Sobolev-type inequalities for a Coulomb-plus-quadratic potential in four dimensions

(a) A particle in four dimensions has H = −∇² + V with V = 2r² − 4/r (ħ²/2m = 1). E₀ is its lowest energy. Bound E₀ from below by integrals over the classically allowed region.
(b) As in (a), with V = 4r² − 4/r.

Bounds are rounded outwards (lower ones down, upper ones up), and integrals are rounded up. Gaps and percentages come from the rounded numbers as printed.

(a) The ground state has no node, so work among radial states. Here ∇²ψ = ψ″ + 3ψ′/r, with weight r³.

On the line, a well −v binds with energy at most κ², where κ^(2p − 1) = Cₚ∫vᵖ, C₁ = 1/2, C₂ = 3/16 and C₃ = 5/36 (Keller's sharp form of Sobolev's inequality). In the variable ln r, H ≥ μ says that the well r²(μ − V) binds with κ ≤ 1. V increases, so for μ = V(R) it is enough that Cₚ∫r^(2p − 1)(μ − V)ᵖ dr over (0, R) is at most 1.

With r = Rs, μ − V = a(1 − s²) + b(1/s − 1), where a = 2R² and b = 4/R. Let Iₚ = ∫r^(2p − 1)(μ − V)ᵖ over (0, R).

I₁ = R²(a/4 + b/2) = R⁴/2 + 2R. At R = 0.85, with each term rounded up, that is at most 0.262 + 1.7 = 1.962, within the allowed 2, so E₀ ≥ 2·0.85² − 4/0.85 = −11087/3400 > −3.261.

I₂ = R⁴(a²/24 + ab/10 + b²/12) = R⁸/6 + 4R⁵/5 + 4R²/3. At R = 1.23, with each term rounded up, that is at most 0.874 + 2.253 + 2.018 = 5.145, within the allowed 16/3, so E₀ ≥ 2·1.23² − 4/1.23 > −0.227.

I₃ = R⁶(a³/120 + 11a²b/420 + 9ab²/280 + b³/60) = R¹²/15 + 44R⁹/105 + 36R⁶/35 + 16R³/15. At R = 1.18, with each term rounded up, that is at most 0.486 + 1.859 + 2.777 + 1.753 = 6.875, within the allowed 36/5, so E₀ ≥ 2·1.18² − 4/1.18 > −0.606.

Upper bound. The mean energy of any trial state is at least E₀. The state ψ = e^(−a²r²/2) has ⟨rⁿ⁺²⟩/⟨rⁿ⟩ = (n + 4)/(2a²) and ⟨r⟩ = 3√π/(4a), and kinetic energy 2a². So ⟨H⟩ = 2a² + 4/a² − 2√π·a, which has a minimum near a = 1.49, and a = 3/2 gives E₀ ≤ 9/2 + 16/9 − 3√π = 113/18 − 3√π < 0.961.

A more flexible state does better. Take ψ = (1 + 3r)φ with φ = e^(−3r), so that ψ′/φ = −9r. Averaging over the normalized φ², ⟨rⁿ⁺¹⟩/⟨rⁿ⟩ = (n + 4)/6, so ⟨1/r⟩ = 2, ⟨r⟩ = 2/3, ⟨r²⟩ = 5/9, ⟨r³⟩ = 5/9 and ⟨r⁴⟩ = 35/54. Then
  norm = ⟨9r² + 6r + 1⟩ = 5 + 4 + 1 = 10
  kinetic = ⟨81r²⟩ = 45
  potential = ⟨18r⁴ + 12r³ + 2r² − 36r − 24 − 4/r⟩ = 35/3 + 20/3 + 10/9 − 24 − 24 − 8 = −329/9
and E₀ ≤ (45 − 329/9)/10 = 38/45 < 0.845.

So −0.227 ≤ E₀ ≤ 0.845, a gap of 23% of the kinetic energy (4.63). Numerically (uncertified) E₀ ≈ 0.7946. On the same scale the lower bounds −3.261, −0.227 and −0.606 miss it by 88%, 22% and 30%, and the upper bounds 0.961 and 0.845 by 3.6% and 1.1%.

(b) With r = Rs, μ − V = a(1 − s²) + b(1/s − 1), where a = 4R² and b = 4/R.

I₁ = R²(a/4 + b/2) = R⁴ + 2R. At R = 0.75, with each term rounded up, that is at most 0.317 + 1.5 = 1.817, within the allowed 2, so E₀ ≥ 4·0.75² − 4/0.75 = −37/12 > −3.09.

I₂ = R⁴(a²/24 + ab/10 + b²/12) = 2R⁸/3 + 8R⁵/5 + 4R²/3. At R = 1.08, with each term rounded up, that is at most 1.234 + 2.351 + 1.556 = 5.141, within the allowed 16/3, so E₀ ≥ 4·1.08² − 4/1.08 = 16232/16875 > 0.96.

I₃ = R⁶(a³/120 + 11a²b/420 + 9ab²/280 + b³/60) = 8R¹²/15 + 176R⁹/105 + 72R⁶/35 + 16R³/15. At R = 1.04, with each term rounded up, that is at most 0.854 + 2.386 + 2.603 + 1.2 = 7.043, within the allowed 36/5, so E₀ ≥ 4·1.04² − 4/1.04 = 3902/8125 > 0.48.

Upper bound. The state ψ = e^(−a²r²/2) has ⟨rⁿ⁺²⟩/⟨rⁿ⟩ = (n + 4)/(2a²) and ⟨r⟩ = 3√π/(4a), and kinetic energy 2a². So ⟨H⟩ = 2a² + 8/a² − 2√π·a, which has a minimum near a = 1.70, and a = 5/3 gives E₀ ≤ 50/9 + 72/25 − 10√π/3 < 2.53.

A more flexible state does better. Take ψ = (1 + 5r)φ with φ = e^(−7r/2), so that ψ′/φ = 3/2 − 35r/2. Averaging over the normalized φ², ⟨rⁿ⁺¹⟩/⟨rⁿ⟩ = (n + 4)/7, so ⟨1/r⟩ = 7/3, ⟨r⟩ = 4/7, ⟨r²⟩ = 20/49, ⟨r³⟩ = 120/343 and ⟨r⁴⟩ = 120/343. Then
  norm = ⟨25r² + 10r + 1⟩ = 500/49 + 40/7 + 1 = 829/49
  kinetic = ⟨1225r²/4 − 105r/2 + 9/4⟩ = 125 − 30 + 9/4 = 389/4
  potential = ⟨100r⁴ + 40r³ + 4r² − 100r − 40 − 4/r⟩ = 12000/343 + 4800/343 + 80/49 − 400/7 − 40 − 28/3 = −8212/147
and E₀ ≤ (389/4 − 8212/147)/(829/49) = 24335/9948 < 2.45.

So 0.96 ≤ E₀ ≤ 2.45, a gap of 25% of the kinetic energy (5.96). Numerically (uncertified) E₀ ≈ 2.362. On the same scale the lower bounds −3.09, 0.96 and 0.48 miss it by 91%, 24% and 32%, and the upper bounds 2.53 and 2.45 by 2.8% and 1.5%.